A waveguide of width 5 with three bulges

x | 0 | 2 | 4 | 6 | 12 | 16 | 22 | 24 | 26 | 30 | 32
ceiling | 5 | 4 | 4 | 7 | 7 | 5 | 4 | 7 | 4 | 7 | 5
floor | 0 | 0 | 0 | 0 | 0 | 0 | 0 | 0 | 0 | 0 | 0

Two hard walls run straight between these heights, and level beyond them. Bound the eigenvalues λₙ of −∇² below the continuum.

Bounds are rounded outwards (lower ones down, upper ones up), and all levels with the potential V are rounded down. Gaps and percentages come from the printed numbers, and those over 300% keep two significant digits.

The continuum's edge is π²/25 = 0.3947842. A cross-section of width w costs at least V = π²/w², so the lowest level of −f″ + Vf is a lower bound. Trial states f(x) times the local transverse ground state instead see W = V + (π²(a² + ab + b²)/3 + (a − b)²/4)/w², where a and b are the floor's and ceiling's slopes. So every level of −f″ + Wf is an upper bound (Born–Huang).

x | w | a, b | Ww²
0 to 2 | 5 to 4 | 0, −1/2 | 13π²/12 + 1/16 = 10.75
2 to 4 | 4 | 0, 0 | π² = 9.870
4 to 6 | 4 to 7 | 0, 3/2 | 7π²/4 + 9/16 = 17.83
6 to 12 | 7 | 0, 0 | π² = 9.870
12 to 16 | 7 to 5 | 0, −1/2 | 13π²/12 + 1/16 = 10.75
16 to 22 | 5 to 4 | 0, −1/6 | 109π²/108 + 1/144 = 9.968
22 to 24 | 4 to 7 | 0, 3/2 | 7π²/4 + 9/16 = 17.83
24 to 26 | 7 to 4 | 0, −3/2 | 7π²/4 + 9/16 = 17.83
26 to 30 | 4 to 7 | 0, 3/4 | 19π²/16 + 9/64 = 11.86
30 to 32 | 7 to 5 | 0, −1 | 4π²/3 + 1/4 = 13.41

At the energy edge − κ², the solution that decays on the left starts with f′/f = κ. By Sturm, a level lies lower exactly if f has a node or ends with f′/f < −κ. In unit steps, integrate with each step's least V at κ = 0.38, and with its largest W at κ = 0.33. The integration carries unrounded values.

to x | w there | least V | f′/f | largest W | f′/f
1 | 9/2 | 0.395 | 0.380 | 0.531 | 0.427
2 | 4 | 0.487 | 0.444 | 0.672 | 0.558
3 | 4 | 0.617 | 0.552 | 0.617 | 0.570
4 | 4 | 0.617 | 0.589 | 0.617 | 0.574
5 | 11/2 | 0.326 | 0.421 | 1.115 | 0.846
6 | 7 | 0.201 | 0.260 | 0.590 | 0.634
7 | 7 | 0.201 | 0.166 | 0.201 | 0.331
8 | 7 | 0.201 | 0.100 | 0.201 | 0.182
9 | 7 | 0.201 | 0.045 | 0.201 | 0.080
10 | 7 | 0.201 | −0.004 | 0.201 | −0.006
11 | 7 | 0.201 | −0.054 | 0.201 | −0.094
12 | 7 | 0.201 | −0.110 | 0.201 | −0.200
13 | 13/2 | 0.201 | −0.180 | 0.255 | −0.290
14 | 6 | 0.234 | −0.241 | 0.299 | −0.390
15 | 11/2 | 0.274 | −0.285 | 0.356 | −0.521
16 | 5 | 0.326 | −0.292 | 0.430 | −0.763
17 | 29/6 | 0.395 | −0.214 | 0.427 | −2.320
18 | 14/3 | 0.422 | −0.064 | 0.458 | node
19 | 9/2 | 0.453 | 0.134 | 0.492 | –
20 | 13/3 | 0.487 | 0.315 | 0.531 | –
21 | 25/6 | 0.526 | 0.440 | 0.574 | –
22 | 4 | 0.568 | 0.521 | 0.623 | –
23 | 11/2 | 0.326 | 0.394 | 1.115 | –
24 | 7 | 0.201 | 0.246 | 0.590 | –
25 | 11/2 | 0.201 | 0.157 | 0.590 | –
26 | 4 | 0.326 | 0.200 | 1.115 | –
27 | 19/4 | 0.437 | 0.317 | 0.741 | –
28 | 11/2 | 0.326 | 0.299 | 0.526 | –
29 | 25/4 | 0.253 | 0.232 | 0.392 | –
30 | 7 | 0.201 | 0.147 | 0.304 | –
31 | 6 | 0.201 | 0.085 | 0.372 | –
32 | 5 | 0.274 | 0.100 | 0.536 | –

The first ends above −0.38 with no node, so no level is below 0.2503. The second has a node, so λ₁ ≤ 0.2859. These and finer steps give these levels, where with V only the first is a bound:

step | levels with V | with W
1 | 0.2520, 0.3168, 0.3802 | 0.2836
1/4 | 0.2577, 0.3458 | 0.2759
1/32 | 0.2595, 0.3543 | 0.2740

Cutting off a lead 1.5 widths down with a Robin wall of coefficient κ leaves a tail that costs at least its threshold minus κ². So λₙ is at least the smaller of that and the cut region's n-th level, which finite elements bound by Lehmann–Goerisch. The same functions, with tails that decay at the rate κ, give upper bounds. Binding is the edge minus the upper bound.

n | κ | lower | upper | binding/edge | gap/binding
1 | 0.3523 | 0.270589 | 0.270590 | 31.5% | 0.00081%
2 | 0.1021 | 0.384344 | 0.384353 | 2.64% | 0.086%

Neumann cuts at x = 0 and 32 leave level 3 at or above 0.4283, so exactly two levels lie below the edge. Of the binding energies of the first two, in steps of 1/32, V gives 109% and 390%, and W gives 97% and nothing.